Consistent marginals for a spin-1 Heisenberg strip with two sites, one triangle and two pentagons per cell

Each cell n ∈ ℤ has spins aₙ and bₙ of length 1 (ħ = 1), and

H = Σₙ [aₙ·bₙ + aₙ·bₙ₊₁ + aₙ·aₙ₊₂ + bₙ·aₙ₊₂].

Bound the ground-state energy per cell, e, by requiring a cluster's density matrix to look translation invariant.

Gaps and percentages come from the printed, rounded numbers. A tiny safety margin can put a bound just below a level that is a round number.

On the consecutive sites a₁, b₁, a₂, b₂, a₃, b₃ (written a₁…b₃), sharing each term equally among its copies gives

K = (1/3) (a₁·b₁ + a₂·b₂ + a₃·b₃) + (1/2) (a₁·b₂ + a₂·b₃) + a₁·a₃ + b₁·a₃,

whose translates add up to H. The lowest sectors of K begin at −4.553 for total spin 0 (15 multiplets), −4.512 for 1 (36) and −3.955 for 2 (40). So e ≥ −4.553 (bounds are verified and rounded outwards). Averaged over translations, the true state has the same reduced density matrix (marginal) on a₁…b₂ and a₂…b₃, and minimizing ⟨K⟩ under that condition raises the bound to −4. To see what matters, each row below requires one more operator to have the same mean on all its copies in the cluster. Each was picked for its gain and simplicity, from up to 13 tried at that step.

operator | copies' means in the previous optimal density matrix | e ≥ | part of the full gain so far
aₙ·bₙ | 0.90, −0.43, −0.02 | −4.173 | 69%
aₙ·bₙ₊₁ | −1.31, −1.96 | −4 | 100%

The multipliers of these conditions add terms that cancel between translates. Rounded, they give the certificate

K′ = a₁·b₁ + a₁·b₂ + a₁·a₃ + b₁·a₃.

The cluster also holds a₂ and b₃, which this operator leaves free but the sectors count. The lowest sectors of K′ begin at −4.00000 for total spin 0, −4.00000 for 1, −4.00000 for 2 and −4 for 3. So e ≥ −4.00001. The last row's −4 was confirmed in exact arithmetic, in a separate certificate.

Matrix-product states of bond dimension χ give e ≤ −2.559 (χ = 2), −2.774 (χ = 4), −2.922 (χ = 8), −2.980 (χ = 16) and −3.013 (χ = 32). The best product state found has −2.375, so the correlation energy is about 0.638. The table's three lower bounds impose no condition, equal means for the terms of H, and equal marginals. The gap from the third to −3.013 is given relative to the correlation energy.

best cluster tried of each length | states | no condition | terms of H | marginals | gap | time
a₁…a₃ | 243 | −4.668 | −4 | −4 | 155% | 0.5 s
a₁…b₃ | 729 | −4.553 | −4 | −4 | 155% | 0.3 s
a₁…a₄ | 2187 | −4.101 | −3.804 | −3.620 | 95% | 1 s
b₁…a₅ | 6561 | −4.011 | −3.735 | −3.341 | 51% | 8 s

Hence −3.341 ≤ e ≤ −3.013. The lower bound comes from the marginals on b₁…a₅, by a separate certificate that is not printed. On b₁…a₅, operators outside H close 55% of the gap left at −3.735.

uncertified mean | optimum on 6 spins | on 8 | trial state
aₙ·bₙ | −0.00003 | −0.396 | −0.728
aₙ·bₙ₊₁ | −2.000 | −1.358 | −1.259
aₙ·aₙ₊₂ | 0.00003 | −0.652 | −0.201
bₙ·aₙ₊₂ | −2.000 | −0.934 | −0.825

The optimum has entropy under 0.01 bits on a₁…b₃ but 3.17 on a₁…b₂, a drop that no translation-invariant state can have. On b₁…a₅ the drop is 0.76 bits.